Bound states of a network with six attractive vertices and three leads

The wires are AB, AD, AK, BC, CE, CG, CL, DF, EM, FG, FH, FI, HJ, IL, JK, JM of length 1. Half-infinite leads start at B, K and M. A continuous ψ has the energy ∫ψ′² + Σαψ(vertex)², with α = −1 at A, D, G, H, J and L; α = 0 at C, F and K; α = 2 at B, E, I and M. Count the levels λ = −κ² below the continuum, and bound them.

Bounds on λ and κ are rounded outwards (lower ones down, upper ones up), and for the supersolution κ coth κℓ is rounded down and κ/sinh κℓ up. Percentages and factors come from the printed bounds, and are rounded up.

For given vertex values, named after the vertices, the least energy is approached with ψ linear on the wires and nearly constant on the leads:

2A² + 4B² + 4C² + D² + 4E² + 4F² + G² + H² + 4I² + 2J² + 2K² + L² + 4M² − 2AB − 2AD − 2AK − 2BC − 2CE − 2CG − 2CL − 2DF − 2EM − 2FG − 2FH − 2FI − 2HJ − 2IL − 2JK − 2JM
= 4(B − A/4 − C/4)² + (D − A − F)² + 4(E − C/4 − M/4)² + (G − C − F)² + (H − F − J)² + 4(I − F/4 − L/4)² + 2(K − A/2 − J/2)² + (3/4)(L − 4C/3 − F/3)² + (15/4)(M − C/15 − 4J/15)² + (1/4)(A − C − 4F − 2J)² + (9/10)(C − 70F/27 − 17J/27)² − (760/81)(F + 181J/380)² + (191/190)J².

With one negative square, there is exactly one negative level.

Cutting every wire at its midpoint lowers all levels, and forcing ψ = 0 at a vertex's neighbours raises the lowest. Either way, each attractive vertex is left at the centre of a star, whose κ solves one equation.

vertex | cut star | pinned star
A, J | κ[3 tanh(κ/2)] = 1, κ ≤ 0.84 | unbound: Σ1/ℓ = 3 ≥ 1
D, G, H, L | κ[2 tanh(κ/2)] = 1, κ ≤ 1.044 | unbound: Σ1/ℓ = 2 ≥ 1

So λ₁ ≥ −1.09. No pinned star binds, though the network does.

For given vertex values, the least energy plus κ²∫ψ² is a quadratic form. Its matrix Q has the diagonal α + κ×(leads) + Σκ coth κℓ and the off-diagonals −κ/sinh κℓ. At κ = 0.59, (κ coth κℓ, κ/sinh κℓ) is (1.113, 0.945) for ℓ = 1. Rounded down and applied to (67, 20, 32, 101, 11, 64, 74, 99, 25, 64, 44, 44, 15), Q gives

A: 2.339×67 − 0.945×(20 + 101 + 44) = 0.788
B: 4.816×20 − 0.945×(67 + 32) = 2.765
C: 4.452×32 − 0.945×(20 + 11 + 74 + 44) = 1.659
D: 1.226×101 − 0.945×(67 + 64) = 0.031
E: 4.226×11 − 0.945×(32 + 15) = 2.071
F: 4.452×64 − 0.945×(101 + 74 + 99 + 25) = 2.373
G: 1.226×74 − 0.945×(32 + 64) = 0.004
H: 1.226×99 − 0.945×(64 + 64) = 0.414
I: 4.226×25 − 0.945×(64 + 44) = 3.59
J: 2.339×64 − 0.945×(99 + 44 + 15) = 0.386
K: 2.816×44 − 0.945×(67 + 64) = 0.109
L: 1.226×44 − 0.945×(32 + 25) = 0.079
M: 4.816×15 − 0.945×(11 + 64) = 1.365

Such a positive vector with no negative row (a supersolution) makes Q positive semidefinite, so λ₁ ≥ −0.3481. In general Q has one negative pivot for each level below −κ². Take the pivots from A to M.

At κ = 0.58 they are 2.33, 4.42, 4.24, 0.800, 4.01, 3.32, 0.714, 0.843, 3.67, 1.22, 0.756, 0.300, 0.155, and at 0.579 the negative one is M's −0.11, so −0.3364 ≤ λ₁ ≤ −0.3352.

Against that upper bound, κ² of the deepest cut star overstates the binding energy by at most a factor of 3.3, and the supersolution, with κ set just above the numerical ground state's, overstates it by at most 3.9%.

With R the inverse of the zero-energy form's matrix, changing one α by −1/Rᵥᵥ makes that form singular, and a level passes through zero.

vertex | α | Rᵥᵥ | the count becomes
A | −1 | 141/191 | 2 for α < −332/141 ≈ −2.35
B | 2 | 56/191 | 2 for α < −79/56 ≈ −1.41
C | 0 | 145/191 | 2 for α < −191/145 ≈ −1.32
D | −1 | 715/764 | 2 for α < about −2.07
E | 2 | 58/191 | 2 for α < −75/58 ≈ −1.29
F | 0 | 91/764 | 2 for α < −764/91 ≈ −8.40
G | −1 | 1.899 | 2 for α < about −1.53
H | −1 | 891/764 | 2 for α < about −1.86
I | 2 | 331/764 | 2 for α < −102/331 ≈ −0.308
J | −1 | 190/191 | 2 for α < −381/190 ≈ −2.01
K | 0 | 519/764 | 2 for α < −764/519 ≈ −1.47
L | −1 | 2.705 | 2 for α < about −1.37
M | 2 | 61/191 | 2 for α < −69/61 ≈ −1.13